Anticommuting sets for nine Pauli strings on four qubits

Each site has a spin ½ with Pauli matrices X, Y, Z, and a string is a product of these. Enclose the lowest eigenvalue E₀ of
  (a) H = −2X₁ + 2Y₃ − 3Z₁Z₂ − 2X₁Y₄ + Z₂Z₃ − 3Z₂Y₃ + 3Y₂X₄ + Z₁X₂Z₃ − 2Z₁X₂X₄
  (b) H = −3X₁ − 2Y₃ − Z₁Z₂ − 2X₁Y₄ − 2Z₂Z₃ − Z₂Y₃ + 2Y₂X₄ − 3Z₁X₂Z₃ + Z₁X₂X₄

Bounds are rounded outwards (lower ones down, upper ones up). Percentages come from the rounded numbers as printed.

(a) Giving each term its own lowest eigenvalue, E₀ ≥ −19. These terms anticommute:
  X₁ with Z₁Z₂, Z₁X₂Z₃, Z₁X₂X₄
  Y₃ with Z₂Z₃, Z₁X₂Z₃
  Z₁Z₂ with X₁Y₄, Y₂X₄, Z₁X₂Z₃, Z₁X₂X₄
  X₁Y₄ with Y₂X₄, Z₁X₂Z₃
  Z₂Z₃ with Z₂Y₃, Y₂X₄, Z₁X₂Z₃, Z₁X₂X₄
  Z₂Y₃ with Y₂X₄, Z₁X₂X₄
  Y₂X₄ with Z₁X₂Z₃, Z₁X₂X₄
A sum Σ aP of mutually anticommuting strings squares to Σ a², so it is at least −√(Σ a²). Splitting the terms into such groups,
  −3Z₁Z₂ + Z₁X₂Z₃ + 3Y₂X₄ − 2X₁Y₄ ≥ −√(9 + 1 + 9 + 4) = −√23
  Z₂Z₃ − 3Z₂Y₃ − 2Z₁X₂X₄ ≥ −√(1 + 9 + 4) = −√14
  −2X₁ + 2Y₃ ≥ −4 (term by term)
and E₀ ≥ −4 − √14 − √23 ≥ −12.5375.

Putting a = ⟨P⟩ gives Σ⟨P⟩² ≤ 1 on any such set. These inequalities can be added with weights, even where the sets overlap. The weighted sets
  4 × {Y₃, Z₂Z₃, Z₁X₂Z₃}
  5 × {X₁, Z₁Z₂, Z₁X₂X₄}
  7 × {Z₂Z₃, Z₂Y₃, Y₂X₄, Z₁X₂X₄}
  6 × {Z₁Z₂, X₁Y₄, Y₂X₄, Z₁X₂Z₃}
add up to 5⟨X₁⟩² + 4⟨Y₃⟩² + 11⟨Z₁Z₂⟩² + 6⟨X₁Y₄⟩² + 11⟨Z₂Z₃⟩² + 7⟨Z₂Y₃⟩² + 13⟨Y₂X₄⟩² + 10⟨Z₁X₂Z₃⟩² + 12⟨Z₁X₂X₄⟩² ≤ 22. By Cauchy–Schwarz, with each squared coupling divided by its coefficient in that sum,
  ⟨H⟩² ≤ 22·(4/5 + 4/4 + 9/11 + 4/6 + 1/11 + 9/7 + 9/13 + 1/10 + 4/12) = 57929/455,
so E₀ ≥ −11.2835.

For an upper bound, take these blocks side by side (unnormalized, with Z = 1 on ↑):
  (1 + i)|↑↑↑⟩ + (1 − i)|↑↑↓⟩ − 3i|↑↓↑⟩ + 3|↑↓↓⟩ + (−1 + i)|↓↑↑⟩ + (1 + i)|↓↑↓⟩ − 6i|↓↓↑⟩ + 6|↓↓↓⟩ on sites 1, 2 and 4, with ⟨X₁⟩ = ⟨X₁Y₄⟩ = 36/49, ⟨Z₂⟩ = −41/49, ⟨Z₁X₂⟩ = 0, ⟨Z₁Z₂⟩ = 27/49, ⟨Y₂X₄⟩ = −18/49, ⟨Z₁X₂X₄⟩ = 18/49
  5|↑⟩ − 4i|↓⟩ on site 3, with ⟨Y₃⟩ = −40/41, ⟨Z₃⟩ = 9/41
A term's mean is the product of its parts' means in the blocks. This gives ⟨H⟩ = −2·(36/49) + 2·(−40/41) − 3·(27/49) − 2·(36/49) + (−41/49)·(9/41) − 3·(−41/49)·(−40/41) + 3·(−18/49) − 2·(18/49) ≤ −11.0124.

Hence −11.2835 ≤ E₀ ≤ −11.0124, a gap of 2.5% of the trial energy's depth below the spectrum's mean (at 0). Numerically (uncertified) E₀ ≈ −11.1401, so the lower bound has 53% of the slack. In the numerical ground state the sets have Σ⟨P⟩² ≈ 1.00, 0.96, 0.98, 0.98. Equality in the bound would need, among other things, ⟨Y₂X₄⟩ ≈ −0.45, ⟨Z₁X₂X₄⟩ ≈ 0.32 and ⟨Z₁Z₂⟩ ≈ 0.53, where that state has −0.42, 0.28 and 0.51.

(b) Term by term, E₀ ≥ −17. Grouping the terms,
  −3X₁ + Z₁X₂X₄ ≥ −√(9 + 1) = −√10
  −Z₁Z₂ − 3Z₁X₂Z₃ + 2Y₂X₄ − 2X₁Y₄ ≥ −√(1 + 9 + 4 + 4) = −3√2
  −2Z₂Z₃ − 2Y₃ ≥ −√(4 + 4) = −2√2
  −Z₂Y₃ ≥ −1
and E₀ ≥ −1 − 5√2 − √10 ≥ −11.2334.

The weighted sets
  3 × {X₁, Z₁Z₂, Z₁X₂Z₃}
  3 × {Y₃, Z₂Z₃, Z₁X₂Z₃}
  1 × {X₁, Z₁Z₂, Z₁X₂X₄}
  2 × {Z₂Z₃, Z₂Y₃, Y₂X₄, Z₁X₂X₄}
  3 × {Z₁Z₂, X₁Y₄, Y₂X₄, Z₁X₂Z₃}
add up to 4⟨X₁⟩² + 3⟨Y₃⟩² + 7⟨Z₁Z₂⟩² + 3⟨X₁Y₄⟩² + 5⟨Z₂Z₃⟩² + 2⟨Z₂Y₃⟩² + 5⟨Y₂X₄⟩² + 9⟨Z₁X₂Z₃⟩² + 3⟨Z₁X₂X₄⟩² ≤ 12. By Cauchy–Schwarz,
  ⟨H⟩² ≤ 12·(9/4 + 4/3 + 1/7 + 4/3 + 4/5 + 1/2 + 4/5 + 9/9 + 1/3) = 3567/35,
so E₀ ≥ −10.0953.

For an upper bound, start from the state with X₁ = Z₂ = Y₃ = Y₄ = 1. With c = cos θ and s = sin θ, U = exp(iθG/2) has U†PU = cP + i·sPG if P anticommutes with G. Apply U in turn for
  G = Y₁X₂Z₃, c₁ = 12/13, s₁ = 5/13
  G = Z₂X₃, c₂ = 4/5, s₂ = −3/5
  G = X₁Y₂Z₄, c₃ = 15/17, s₃ = −8/17
Only products of the fixed strings have nonzero means in the starting state, so ⟨X₁⟩ = c₁ = 12/13, ⟨Y₃⟩ = c₁c₂ = 48/65, ⟨Z₁Z₂⟩ = ⟨Z₁X₂X₄⟩ = 0, ⟨X₁Y₄⟩ = c₁c₃ = 180/221, ⟨Z₂Z₃⟩ = −c₁s₂c₃ = 108/221, ⟨Z₂Y₃⟩ = c₂c₃ = 12/17, ⟨Y₂X₄⟩ = c₁s₃ = −96/221, ⟨Z₁X₂Z₃⟩ = s₁ = 5/13. This gives ⟨H⟩ = −3·(12/13) − 2·(48/65) − 2·(180/221) − 2·(108/221) − 12/17 + 2·(−96/221) − 3·(5/13) ≤ −9.5809.

Hence −10.0953 ≤ E₀ ≤ −9.5809, a gap of 5.4% of the trial energy's depth below the spectrum's mean (at 0). Numerically E₀ ≈ −9.8430, so the upper bound has 51% of the slack. In the ground state the sets have Σ⟨P⟩² ≈ 0.96, 0.98, 0.89, 0.96, 0.98. Equality in the bound would need, among other things, ⟨Z₁X₂X₄⟩ ≈ −0.40, ⟨Z₁X₂Z₃⟩ ≈ 0.40 and ⟨Y₂X₄⟩ ≈ −0.48, where that state has −0.22, 0.35 and −0.44.